Slowest relaxation of a stirred mixture of 3 species

N particles react by
2A ⇌ A + B, k = 6 forward, 2 back
A + B ⇌ 2C, k = 3 forward, 9 back
2B ⇌ 2C, k = 3 forward, 27 back
at rates k·nn′/N, or k·n(n − 1)/N for like reactants. Bound the master equation's least nonzero decay rate Δ, over all compositions, as N → ∞.

All bounds are rounded outwards (lower ones down, upper ones up). The percentage width comes from the printed bounds.

Write dp/dt = −Hp/N. Detailed balance holds at A:B:C = 1:3:1, so H is similar to a sum of positive terms hᵢⱼ, one for each pair of particles. Two particles: H = [[12,−2,0,0], [−12,5,0,−18], [0,0,6,−54], [0,−3,−6,72]] on AA,AB,BB,CC; and H = 0 on any other pair. So a pair term has norm at most 77.296.

Upper bounds. The fractions obey a′ = −6a² − ab + 9c², b′ = 6a² − 5ab − 6b² + 63c², c′ = 6ab + 6b² − 72c². Near an equilibrium, linear observables are eigenfunctions up to an error of order 1/√N, so each nonzero eigenvalue x of the linearized dynamics is at least Δ. Its matrix is minus the Jacobian. For example, by composition A:B:C,
1:3:1 has [[15,1,−18], [3,41,−126], [−18,−42,144]]/5, x(5x² − 200x + 612) = 0, so Δ ≤ 3.3387.

Lower bounds. H² sums products of pair terms that coincide (≥ 0), share one particle (T) or are disjoint (R ≥ 0). If T + tR ≥ κH for n particles and some fixed t, averaging over the n-subsets of N particles gives T + tR(n − 3)/(N − 3) ≥ κH(N − 2)/(n − 2). For large N the left side is at most H², so Δ ≥ κ/(n − 2). For n = 3, κ is the least generalized eigenvalue away from the zero mode. On the classes of connected states on which H acts:
AAA,AAB,ABB,ACC,BBB,BCC: H = [[36,−4,0,0,0,0], [−36,22,−4,−18,0,0], [0,−12,16,−54,0,−18], [0,−6,−6,72,0,0], [0,0,0,0,18,−54], [0,0,−6,0,−18,72]], T = [[936,−164,16,36,0,0], [−1476,410,−84,−90,0,36], [432,−252,170,−324,0,−198], [108,−30,−36,54,0,108], [0,0,0,0,216,−648], [0,36,−66,324,−216,702]], (κ − 12)(11κ⁴ − 446κ³ + 3623κ² + 4932κ − 69984) = 0, κ = −4.008
AAC,ABC,BBC,CCC: H = [[12,−2,0,0], [−12,5,0,−54], [0,0,6,−162], [0,−3,−6,216]], T = [[0,0,0,0], [0,108,216,−7776], [0,324,648,−23328], [0,−432,−864,31104]], κ²(κ − 144) = 0, κ = 0
That proves nothing.
For n = 4, t = 1, κ is the least generalized eigenvalue away from the zero mode. On the classes of connected states on which H acts:
the 9 states connected to AAAA: κ = 2.173
AAAC,AABC,ABBC,ACCC,BBBC,BCCC: H = [[36,−4,0,0,0,0], [−36,22,−4,−54,0,0], [0,−12,16,−162,0,−54], [0,−6,−6,216,0,0], [0,0,0,0,18,−162], [0,0,−6,0,−18,216]], T + R = [[936,−164,16,108,0,0], [−1476,626,132,−8046,0,108], [432,396,1034,−24300,648,−8370], [108,−894,−900,31266,0,324], [0,0,648,0,2160,−25272], [0,36,−930,972,−2808,33210]], κ = 3.114
So Δ ≥ 1.08.

Lower bounds on Δ as n grows. Knabe's version uses only the n-particle gap ε and the pair term's norm, and the other columns are κ/(n − 2):
n | largest matrix | gap ε of H ≥ | Knabe (ε − 77.296)/(n − 2) | t = 0 | t = 1 | t = 100 | seconds
3 | 6 | 3.317 | none | fails (≈ −4.0) | fails (≈ −4.0) | fails (≈ −4.0) | 0.01
4 | 9 | 6.854 | none | fails (≈ −0.70) | 1.08 | 1.55 | 0.01
5 | 12 | 10.4 | none | 0.972 | 2.08 | 2.70 | 0.02
7 | 20 | 17.37 | none | 1.75 | 2.54 | 3.14 | 0.04
10 | 36 | 27.52 | none | 2.15 | 2.80 | 3.292 | 0.05
15 | 72 | 44.19 | none | 2.35 | 2.97 | 3.3297 | 0.07
25 | 182 | 77.51 | 0.00930 | 2.43 | 3.11 | 3.3352 | 0.3

So 3.3352 ≤ Δ ≤ 3.3387, a width of 0.10% of the upper bound. A worst state (uncertified) at n = 25, t = 100 has mean composition 22:59:19%, against 20:60:20% for the best equilibrium above.